Model of an ion on sidebands of two modes: bounds on ⟨b†b⟩

A doublet (σz = ±1, σ₊ = σ₋† = |↑⟩⟨↓|) couples to untruncated oscillators a and b. In units of a's quantum,
H = a†a + 0.5b†b + σz + 0.6(a²σ₊ + a†²σ₋) + 0.4(b†σ₊ + bσ₋).
Enclose ⟨b†b⟩ in the lowest of the states that H connects to |0,0,↓⟩ (no quanta in a, none in b).

Bounds are rounded outwards (lower ones down, upper ones up), and pivots are rounded down. Widths come from the printed numbers.

a²σ₊ annihilates |0,0,↓⟩, and b†σ₊ and a†²σ₋ alternately generate |0,0,↓⟩, |0,1,↑⟩, |2,1,↓⟩, |2,2,↑⟩, |4,2,↓⟩, …. In this chain d(n) = ⟨n|H|n⟩ and β(n) = ⟨n−1|H|n⟩², counting sites from 0.
|2j,j,↓⟩: d(2j) = 2j + 0.5j − 1 = 2.5j − 1, β(2j) = 0.36(2j)(2j−1).
|2j,j+1,↑⟩: d(2j+1) = 2j + 0.5(j+1) + 1 = 2.5j + 1.5, β(2j+1) = 0.16(j+1).
Thus d = −1, 1.5, 1.5, 4, 4, 6.5, 6.5, 9, … and β = 0, 0.16, 0.72, 0.32, 4.32, 0.48, 10.8, 0.64, ….

The lowest state is a trial state for H + εb†b, whose lowest level therefore obeys E(ε) ≤ E(0) + ε⟨b†b⟩. So E(0) is needed from above, and E(±ε) from below. The state ψ = (100, −18, 6, −1) has Σψ² = 10361 and Σdψ² = −10000 + 486 + 54 + 4 = −9456, and the links subtract 2(1800√0.16 + 108√0.72 + 6√0.32) ≥ 1630, so ⟨H⟩ ≤ (−9456 − 1630)/10361 ≤ −1.0699. Its own value of b†b, (324 + 36 + 2)/10361 ≈ 0.0349, is no bound.

For ε = 0.05, d(2j) = 2.55j − 1 and d(2j+1) = 2.55j + 1.55. For any weight q > 0, a link can lower the energy by at most qψ(n)² + (β/q)ψ(n−1)², by a completed square. So H ≥ diag R, with R(n) = d(n) − q(n) − β(n+1)/q(n+1) and q(0) = 0. The weights q(2j) = 2j and q(2j+1) = j+1 give
R(2j) = 2.55j − 1 − 2j − 0.16 = 0.55j − 1.16,
R(2j+1) = 2.55j + 1.55 − (j+1) − 0.36(2j+1) = 0.83j + 0.19.
Beyond site 3, R(n) ≥ R(4) = −0.06 ≥ x = −1.0687, so there the pivots of H − x, eliminated inwards by p(n) = d(n) − x − β(n+1)/p(n+1), are at least q(n). From q(4) = 4, rounding down:
p(3): 5.1687 − 4.32/4 → 4.0887
p(2): 2.6187 − 0.32/4.0887 → 2.5404
p(1): 2.6187 − 0.72/2.5404 → 2.3352
p(0): 0.0687 − 0.16/2.3352 → 0.0001
All are positive, so E(0.05) ≥ −1.0687.

For ε = −0.05, d(2j) = 2.45j − 1 and d(2j+1) = 2.45j + 1.45. The same q gives R(2j) = 0.45j − 1.16 and R(2j+1) = 0.73j + 0.09. Beyond site 3, R(n) ≥ R(4) = −0.26 ≥ x = −1.072, and from q(4) = 4:
p(3): 4.972 − 4.32/4 → 3.892
p(2): 2.522 − 0.32/3.892 → 2.4397
p(1): 2.522 − 0.72/2.4397 → 2.2268
p(0): 0.072 − 0.16/2.2268 → 0.0001
So E(−0.05) ≥ −1.072.

Hence ⟨b†b⟩ ≥ (−1.0687 + 1.0699)/0.05 = 0.024 and ⟨b†b⟩ ≤ (−1.0699 + 1.072)/0.05 = 0.042. With more digits in the energies, and ⟨b†b⟩ ≈ 0.0333 as the scale:
last site kept | ε | lower | upper | width/⟨b†b⟩
1 | ±0.1 | −0.07 | 0.14 | 6.3
1 | ±0.01 | −0.96 | 1.02 | 59
1 | ±0.001 | −9.9 | 10.0 | 598
3 | ±0.1 | 0.0311 | 0.0357 | 0.14
3 | ±0.01 | 0.027 | 0.040 | 0.39
3 | ±0.001 | −0.03 | 0.10 | 3.9
7 | ±0.1 | 0.0317 | 0.0351 | 0.10
7 | ±0.01 | 0.03313 | 0.03348 | 0.011
7 | ±0.001 | 0.033287 | 0.033323 | 0.0011

The curvature −E″(0) ≈ 0.034 adds about 0.034|ε| to the width at small ε, while errors in the energies are divided by |ε|. From the row with last site 7 and ε = ±0.001, 0.033287 ≤ ⟨b†b⟩ ≤ 0.033323.